Three proposed lower bounds for three attracting masses, 2, 2 and 3

In the 3D continuum (ħ = 1), three particles with masses 2, 2 and 3 have
H = p₁²/4 + p₂²/4 + p₃²/6 − 5/r₁₂ − 2/r₁₃ − 3/r₂₃.
E is the bottom of the spectrum at zero total momentum, with no exchange symmetry imposed.
Test these claims.
(a) Replace each −g/r by its tangent in r², −3g/(2d) + gr²/(2d³), with g/d³ = 8mᵢmⱼ. All six modes then have frequency √56, so E ≥ 3√56 − 1.5·(800^(1/3) + 192^(1/3) + 432^(1/3)).
(b) The local energy of exp(−5r₁₂ − 2.4r₁₃ − 3.6r₂₃) is −20.3 − 6·cos θ₁ − 9·cos θ₂ − 2.88·cos θ₃, with θᵢ the angle at i. A triangle's cosines sum to at most 3/2, at 60°, so E ≥ −20.3 − (6 + 9 + 2.88)/2.
(c) Give the pairs 4/7, 5/7 and 5/7 of their own relative kinetic energy, which divides their ground states by those numbers: E ≥ −(25/2)/(4/7) − 2.4/(5/7) − 5.4/(5/7).

Final and intermediate bounds are rounded outwards (lower ones down, upper ones up) unless marked otherwise, with their coefficients rounded in the safe direction. Gaps come from the printed bounds.

1. A trial state. Any state's mean energy bounds E from above. Put r₁₂ = x + y, r₁₃ = x + z, r₂₃ = y + z, with volume r₁₂r₁₃r₂₃ dx dy dz. For the weight exp(−αx − βy − γz), let Π = αβγ. In units of 1/Π³, the overlap (the integral of 1) is 2(α + β + γ)(αβ + αγ + βγ) − 4Π, and the integral of 1/r₁₂ is 2α²β² + (α + β + γ)Π. By parts, ψ = e^(−F) has ⟨p²⟩ = ⟨∇²F⟩/2. Take ψ = exp(−5r₁₂/2 − 3r₁₃/2 − 2r₂₃).
ψ² has (α, β, γ) = (8, 9, 7), Π = 504 and overlap 2·24·191 − 4·504 = 7152. 1/r₁₂ gives 2·72² + 12096 = 22464, 1/r₁₃ gives 2·56² + 12096 = 18368 and 1/r₂₃ gives 2·63² + 12096 = 20034.
Then p₁² gives (5/2)·22464 + (3/2)·18368 = 83712, p₂² gives (5/2)·22464 + 2·20034 = 96228 and p₃² gives (3/2)·18368 + 2·20034 = 67620. The kinetic energy is (1/4)·83712 + (1/4)·96228 + (1/6)·67620 = 56255 and the net attraction is 5·22464 + 2·18368 + 3·20034 = 209158.
Multiplying the exponents by λ gives ⟨H⟩ ≤ 7.8657λ² − 29.244λ. At λ ≈ 1.859, E ≤ −29.244²/(4·7.8657) ≤ −27.18.

2. A bound that holds. Each of these momenta is conjugate to its pair's separation, and is squared using p₁ + p₂ + p₃ = 0:
k₁₂ = 0.55p₁ − 0.45p₂, k₁₂² = 0.55p₁² + 0.45p₂² − 0.2475p₃²
k₁₃ = 0.4p₁ − 0.6p₃, k₁₃² = 0.4p₁² − 0.24p₂² + 0.6p₃²
k₂₃ = 0.4p₂ − 0.6p₃, k₂₃² = −0.24p₁² + 0.4p₂² + 0.6p₃²
The kinetic energy is at least 0.427k₁₂² + 0.193k₁₃² + 0.26k₂₃², term by term:
p₁²: 0.55·0.427 + 0.4·0.193 − 0.24·0.26 ≤ 1/4
p₂²: 0.45·0.427 − 0.24·0.193 + 0.4·0.26 ≤ 1/4
p₃²: −0.2475·0.427 + 0.6·0.193 + 0.6·0.26 ≤ 1/6
As ak² − g/r ≥ −g²/(4a), E ≥ −(25/0.427 + 4/0.193 + 9/0.26)/4 ≥ −28.48.

3. The claims.
(a) comes to −11.47 (rounded down), and is false: the trial state lies at least 15.71 below it. −1/r is concave in r², so its tangents lie above it, and the number is an upper bound.
(b) comes to −29.24. That's true, as E ≥ −28.48, but the argument fails. With unequal weights the equilateral triangle isn't the worst: the cosine terms reach 9 + 6 − 2.88 = 12.12, not 8.94.
(c) comes to −32.80 (rounded down), and is sound. At zero total momentum the pairs' kinetic energies add up to the total with the weights (mᵢ + mⱼ)/7, which are 4/7, 5/7 and 5/7.

Result: −28.48 ≤ E ≤ −27.18. Relative to the trial state's total binding, 27.18, the gaps are 4.8% (shared kinetic energy) and 20.7% (claim (c)).